H₄³⁺ as a rhombus: a two-sided bound from Temple's inequality, with the next level bounded by Sturmians

An electron moves around these fixed nuclei, with positions (x, y, z) in bohr:
  1: charge 1 at (2.44, 0, 0)
  2: charge 1 at (−2.44, 0, 0)
  3: charge 1 at (0, 1.4, 0)
  4: charge 1 at (0, −1.4, 0)
E is the ground-state energy. In atomic units, without the constant repulsion between the nuclei, H = −∇²/2 + V, where V is the sum over the nuclei of −(charge)/(distance from the nucleus). Write Δ for ∇².
A variational calculation with many Gaussians gives E ≈ −1.7341 (computed). It guides the search, but the proof does not rely on it. The task is to bound E from both sides, without a basis set. Proved bounds are rounded outwards at each step, and the window comes from the printed bounds.

Let E₁ be the next level among states that are even in x, y and z, as the lowest one is. On these states (H − E)(H − E₁) ≥ 0, as no level lies between. For a trial state with mean ⟨H⟩ < E₁ and variance σ² = ⟨H²⟩ − ⟨H⟩², that gives
  ⟨H⟩ − σ²/(E₁ − ⟨H⟩) ≤ E ≤ ⟨H⟩ (Temple's inequality).
E₁ may be replaced by a proved lower bound that is still above ⟨H⟩, but not by a variational estimate, which is too high. So first bound E₁ from below.

Let T = (k² − ∇²)/2. By the Birman–Schwinger principle, H has as many levels below −k²/2 as −kT⁻¹V has eigenvalues above k. For one nucleus of charge Z, that operator's eigenvalues are Z/n, and its eigenfunctions are the Sturmians of shell n, which are hydrogen-like orbitals that all have the exponent k. Keep the shells n ≤ N on each nucleus, and raise its other eigenvalues to Z/(N + 1). In the inner product ⟨f|T|g⟩, that gives
  −kT⁻¹V ≤ C + F,
where the number C is the sum of Z/(N + 1) over the nuclei, and F is the sum of Z(1/n − 1/(N + 1)) times the projection on each shell that is kept. F has finite rank, so its eigenvalues are those of a small matrix of the Sturmians' overlaps. These are polynomials times exponentials, such as (1 + kR) exp(−kR) for two 1s Sturmians a distance R apart. If C plus F's second largest eigenvalue on these states is at most k, then E₁ ≥ −k²/2. Each step tries one more shell on each group of nuclei, up to N = 3, and keeps the best if it gains enough. Here are the smallest such k, rounded up, as shells are added, where N is listed for the groups of nuclei {1, 2} and {3, 4}:
  N | size of the matrix | C | k | F's two largest eigenvalues | −k²/2, rounded down
  1, 1 | 2 | 2.000 | 2.5 | 0.509, 0.495 | −3.13
  2, 1 | 4 | 1.667 | 2.18 | 0.669, 0.512 | −2.38
  1, 2 | 4 | 1.667 | 2.17 | 0.682, 0.502 | −2.36 (kept)
  2, 2 | 6 | 1.333 | 1.98 | 0.729, 0.646 | −1.97 (kept)
  1, 3 | 8 | 1.500 | 2.03 | 0.789, 0.529 | −2.07
  3, 2 | 10 | 1.167 | 1.87 | 0.823, 0.703 | −1.75
  2, 3 | 10 | 1.167 | 1.85 | 0.864, 0.675 | −1.72 (kept)
  3, 3 | 14 | 1.000 | 1.74 | 0.991, 0.738 | −1.52 (kept)
At k = 1.74, the condition was verified in interval arithmetic, which proves E₁ ≥ −1.52.

Terms that are alike share a coefficient, and are written as sums:
  Σ is over all the nuclei
  Σ_A is over nuclei 1 and 2
  Σ_B is over nuclei 3 and 4
  Σ_K is over the pairs (1, 3), (1, 4), (2, 3) and (2, 4), 2.8 apart
  Σ_L is over the pair (3, 4), 2.8 apart
  Σ_T is over the triples (1, 3, 4) and (2, 3, 4)
Inside a sum, a, b and d are the electron's distances from the first, second and third nucleus. So |∇a| = 1 and Δa = 2/a, and c = ∇a·∇b is the cosine of the angle between the directions to the two nuclei. Also r² = x² + y² + z².

Now take ψ = P, with P a combination of Slater-like functions, so that Hψ = VP − ΔP/2. The variance is the mean square of Hψ/ψ − ⟨H⟩, the deviation of the local energy. The tables of regions show where that is large, but do not steer the search. Each round scans a fixed list of functions, with exponents and constants sized from the variational calculation, skipping any that are nearly combinations of those in use. Of the candidates that do not raise ⟨H⟩ too far, it keeps the one that gives the least σ². The others shown are sampled afterwards, favouring a low σ² or ⟨H⟩ but leaving out near-ties with the one kept. These rounds are only computed, and the last state is then treated rigorously.

Using the computed E, draw an exponent at random near 0.9√(−2E), and round it. Start with equal orbitals on all the nuclei, P = Σ(exp(−1.6a)).
Then ⟨H⟩ ≈ −1.557 and σ² ≈ 0.72. Temple's correction is about 0.72/0.037 ≈ 19.

Round 1. The variance comes from these regions:
  region | probability | share of σ² | mean deviation there
  within 1 of nucleus 1 or 2 | 27% | 46% | 0.5
  within 1 of nucleus 3 or 4 | 28% | 39% | 0.2
  in between | 41% | 14% | −0.42
  over 2 from every nucleus | 4% | 1% | −0.30
Some of the candidates have these Laplacians:
  f = Σ_L(ab exp(−0.8a − 0.8b)), Δf = Σ_L((2a/b + 2b/a − 1.6a(2 + c) − 1.6b(2 + c) + 2c + 1.28ab(1 + c)) exp(−0.8a − 0.8b)).
  f = Σ_K(exp(−0.8a − 0.8b)), Δf = Σ_K((−1.6/a − 1.6/b + 1.28(1 + c)) exp(−0.8a − 0.8b)).
  f = y² exp(−1.6√(2 + r²))/(2 + r²), Δf = (2/(2 + r²) − 11.2y²/((2 + r²)√(2 + r²)) − 14y²/(2 + r²)² + 2.56r²y²/(2 + r²)² + 8r²y²/((2 + r²)²√(2 + r²)) + 8r²y²/(2 + r²)³) exp(−1.6√(2 + r²)).
With the coefficients that minimize σ² for each of the 90 candidates, the results include:
  function | its coefficient | ⟨H⟩ | σ²
  Σ_L(ab exp(−0.8a − 0.8b)) | 1.9 | −1.6735 | 0.0919
  Σ_K(exp(−0.8a − 0.8b)) | 8.2 | −1.7089 | 0.0243
  Σ_T(exp(−0.54a − 0.54b − 0.54d)) | 12 | −1.7254 | 0.0142
  y² exp(−1.6√(2 + r²))/(2 + r²) | 18 | −1.5672 | 0.436
Keep Σ_T(exp(−0.54a − 0.54b − 0.54d)). Rounded, P = Σ(exp(−1.6a)) + 12 Σ_T(exp(−0.54a − 0.54b − 0.54d)).
Then ⟨H⟩ ≈ −1.726 and σ² ≈ 0.014. Temple's correction is about 0.014/0.21 ≈ 0.067.

Round 2. The variance comes from these regions:
  region | probability | share of σ² | mean deviation there
  within 1 of nucleus 1 or 2 | 11% | 36% | 0.08
  within 1 of nucleus 3 or 4 | 24% | 31% | −0.10
  in between | 59% | 33% | 0.03
  over 2 from every nucleus | 6% | under 0.5% | −0.020
Some of the candidates have these Laplacians:
  f = Σ_K(exp(−0.32a − 1.28b)), Δf = Σ_K((−0.64/a − 2.56/b + 0.1024(17 + 8c)) exp(−0.32a − 1.28b)).
  f = Σ_L(b² exp(−1.6a) + a² exp(−1.6b)), Δf = Σ_L((6 − 3.2b²/a + 2.56b² − 6.4bc) exp(−1.6a) + (6 − 3.2a²/b + 2.56a² − 6.4ac) exp(−1.6b)).
  f = Σ_K(a² exp(−1.6b)), Δf = Σ_K((6 − 3.2a²/b + 2.56a² − 6.4ac) exp(−1.6b)).
  f = Σ_B(exp(−1.6a)/(1 + a)), Δf = Σ_B((−3.2/(a(1 + a)) + 2.56/(1 + a) − 2/(a(1 + a)²) + 3.2/(1 + a)² + 2/(1 + a)³) exp(−1.6a)).
With the coefficients that minimize σ² for each of the 89 candidates, the results include:
  function | its coefficient | ⟨H⟩ | σ²
  Σ_K(exp(−0.8a − 0.8b)) | 2.1 | −1.7246 | 0.0113
  Σ_K(exp(−0.32a − 1.28b)) | 1.8 | −1.7319 | 0.00445
  Σ_L(b² exp(−1.6a) + a² exp(−1.6b)) | 0.074 | −1.7313 | 0.00768
  Σ_K(a² exp(−1.6b)) | 0.050 | −1.7315 | 0.00700
  Σ_B(exp(−1.6a)/(1 + a)) | 0.13 | −1.7257 | 0.0133
Keep Σ_K(exp(−0.32a − 1.28b)). Rounded, P = Σ(exp(−1.6a)) + 16 Σ_T(exp(−0.54a − 0.54b − 0.54d)) + 2 Σ_K(exp(−0.32a − 1.28b)).
Then ⟨H⟩ ≈ −1.732 and σ² ≈ 0.0045. Temple's correction is about 0.0045/0.21 ≈ 0.021.

Round 3. The variance comes from these regions:
  region | probability | share of σ² | mean deviation there
  within 1 of nucleus 1 or 2 | 7% | 12% | −0.06
  within 1 of nucleus 3 or 4 | 29% | 45% | within ±0.005
  in between | 58% | 42% | 0.01
  over 2 from every nucleus | 6% | 1% | −0.020
Some of the candidates have these Laplacians:
  f = Σ_L(exp(−2a − 2b)), Δf = Σ_L((−4/a − 4/b + 8 + 8c) exp(−2a − 2b)).
  f = Σ_K(exp(−1.6b)/(1 + a)), Δf = Σ_K((−3.2/(b(1 + a)) + 2.56/(1 + a) − 2/(a(1 + a)²) + 3.2c/(1 + a)² + 2/(1 + a)³) exp(−1.6b)).
  f = Σ_K(exp(−0.8a − 1.6b)), Δf = Σ_K((−1.6/a − 3.2/b + 3.2 + 2.56c) exp(−0.8a − 1.6b)).
  f = exp(−1.6√(2 + r²)), Δf = (2.56r²/(2 + r²) + 1.6r²/((2 + r²)√(2 + r²)) − 4.8/√(2 + r²)) exp(−1.6√(2 + r²)).
  f = y² exp(−3√(2 + r²)), Δf = (2 + 9r²y²/(2 + r²) + 3r²y²/((2 + r²)√(2 + r²)) − 21y²/√(2 + r²)) exp(−3√(2 + r²)).
With the coefficients that minimize σ² for each of the 88 candidates, the results include:
  function | its coefficient | ⟨H⟩ | σ²
  y² exp(−1.6√(2 + r²))/(2 + r²) | 5.1 | −1.73259 | 0.00324
  Σ_L(exp(−2a − 2b)) | −37 | −1.73284 | 0.00303
  Σ_K(exp(−1.6b)/(1 + a)) | −2.8 | −1.73317 | 0.00151
  Σ_K(exp(−0.8a − 1.6b)) | −4.2 | −1.73300 | 0.00163
  exp(−1.6√(2 + r²)) | −1.5 | −1.73216 | 0.00430
  y² exp(−3√(2 + r²)) | 15 | −1.73221 | 0.00373
  Σ_L(exp(−1.6b)/(1 + a) + exp(−1.6a)/(1 + b)) | −3.9 | −1.73343 | 0.00173
Keep Σ_K(exp(−1.6b)/(1 + a)). Rounded, P = Σ(exp(−1.6a)) + 11 Σ_T(exp(−0.54a − 0.54b − 0.54d)) + 3.8 Σ_K(exp(−0.32a − 1.28b)) − 2.8 Σ_K(exp(−1.6b)/(1 + a)).
Then ⟨H⟩ ≈ −1.7332 and σ² ≈ 0.0015. Temple's correction is about 0.0015/0.21 ≈ 0.0071.

Round 4. The variance comes from these regions:
  region | probability | share of σ² | mean deviation there
  within 1 of nucleus 1 or 2 | 7% | 51% | −0.07
  within 1 of nucleus 3 or 4 | 29% | 16% | 0.013
  in between | 58% | 30% | 0.002
  over 2 from every nucleus | 6% | 3% | within ±0.0005
Some of the candidates have these Laplacians:
  f = Σ_K(exp(−1.28a − 0.32b)), Δf = Σ_K((−2.56/a − 0.64/b + 0.1024(17 + 8c)) exp(−1.28a − 0.32b)).
  f = exp(−3√(5 + r²)), Δf = (9r²/(5 + r²) + 3r²/((5 + r²)√(5 + r²)) − 9/√(5 + r²)) exp(−3√(5 + r²)).
  f = Σ_K((a − b) exp(−1.6a)), Δf = Σ_K((2/a − 2/b − 6.4 + 3.2b/a + 2.56a − 2.56b + 3.2c) exp(−1.6a)).
  f = x² exp(−3√(2 + r²)), Δf = (2 + 9r²x²/(2 + r²) + 3r²x²/((2 + r²)√(2 + r²)) − 21x²/√(2 + r²)) exp(−3√(2 + r²)).
  f = Σ_A(exp(−1.6a)/(1 + a)), Δf = Σ_A((−3.2/(a(1 + a)) + 2.56/(1 + a) − 2/(a(1 + a)²) + 3.2/(1 + a)² + 2/(1 + a)³) exp(−1.6a)).
With the coefficients that minimize σ² for each of the 87 candidates, the results include:
  function | its coefficient | ⟨H⟩ | σ²
  Σ_K(exp(−1.28a − 0.32b)) | 1.3 | −1.73380 | 8.88×10⁻⁴
  exp(−3√(5 + r²)) | −98 | −1.73357 | 0.00131
  Σ_K((a − b) exp(−1.6a)) | 0.064 | −1.73393 | 3.38×10⁻⁴
  x² exp(−3√(2 + r²)) | −3.9 | −1.73314 | 0.00145
  Σ_A(exp(−1.6a)/(1 + a)) | −0.19 | −1.73386 | 6.99×10⁻⁴
Keep Σ_K((a − b) exp(−1.6a)). Rounded, P = Σ(exp(−1.6a)) + 5.6 Σ_T(exp(−0.54a − 0.54b − 0.54d)) + 2 Σ_K(exp(−0.32a − 1.28b)) − 2.35 Σ_K(exp(−1.6b)/(1 + a)) + 0.064 Σ_K((a − b) exp(−1.6a)).
Then ⟨H⟩ ≈ −1.7339 and σ² ≈ 3.4×10⁻⁴. Temple's correction is about 3.4×10⁻⁴/0.21 ≈ 0.0016.

Round 5. The variance comes from these regions:
  region | probability | share of σ² | mean deviation there
  within 1 of nucleus 1 or 2 | 8% | 12% | −0.008
  within 1 of nucleus 3 or 4 | 28% | 7% | within ±0.0005
  in between | 58% | 58% | within ±0.0005
  over 2 from every nucleus | 6% | 23% | 0.011
Some of the candidates have these Laplacians:
  f = Σ_L(ab exp(−1.5a − 1.5b)), Δf = Σ_L((2a/b + 2b/a − 6a − 6b + 2c + 4.5ab − 3ac − 3bc + 4.5abc) exp(−1.5a − 1.5b)).
  f = z² exp(−1.6√(5 + r²))/(5 + r²), Δf = (2/(5 + r²) − 11.2z²/((5 + r²)√(5 + r²)) − 14z²/(5 + r²)² + 2.56r²z²/(5 + r²)² + 8r²z²/((5 + r²)²√(5 + r²)) + 8r²z²/(5 + r²)³) exp(−1.6√(5 + r²)).
  f = Σ_K(exp(−1.6a)/(1 + b)), Δf = Σ_K((−3.2/(a(1 + b)) + 2.56/(1 + b) − 2/(b(1 + b)²) + 3.2c/(1 + b)² + 2/(1 + b)³) exp(−1.6a)).
  f = z² exp(−3√(5 + r²)), Δf = (2 + 9r²z²/(5 + r²) + 3r²z²/((5 + r²)√(5 + r²)) − 21z²/√(5 + r²)) exp(−3√(5 + r²)).
With the coefficients that minimize σ² for each of the 86 candidates, the results include:
  function | its coefficient | ⟨H⟩ | σ²
  Σ_L(ab exp(−1.5a − 1.5b)) | no gain (meaning under about 1%)
  z² exp(−1.6√(5 + r²))/(5 + r²) | 3.0 | −1.73395 | 2.54×10⁻⁴
  Σ_L(b² exp(−1.6a) + a² exp(−1.6b)) | −0.0067 | −1.73399 | 2.74×10⁻⁴
  Σ_K(exp(−1.6a)/(1 + b)) | −0.13 | −1.73393 | 3.18×10⁻⁴
  z² exp(−3√(5 + r²)) | 21 | −1.73398 | 2.21×10⁻⁴
Keep z² exp(−3√(5 + r²)). Rounded, P = Σ(exp(−1.6a)) + 5.7 Σ_T(exp(−0.54a − 0.54b − 0.54d)) + 2 Σ_K(exp(−0.32a − 1.28b)) − 2.3 Σ_K(exp(−1.6b)/(1 + a)) + 0.063 Σ_K((a − b) exp(−1.6a)) + 20z² exp(−3√(5 + r²)).
Then ⟨H⟩ ≈ −1.7340 and σ² ≈ 2.3×10⁻⁴. Temple's correction is about 2.3×10⁻⁴/0.21 ≈ 0.0011.
One more round still finds a gain, but only five rounds were planned, so stop here.

For the last state kept, integration with interval arithmetic on boxes, with separate bounds at the nuclei and far away, gives −1.73402 ≤ ⟨H⟩ ≤ −1.73394 and σ² ≤ 2.29×10⁻⁴. Temple's correction is at most 2.29×10⁻⁴/0.213 ≤ 0.00108, which proves −1.73510 ≤ E ≤ −1.73394, a window of 0.0012.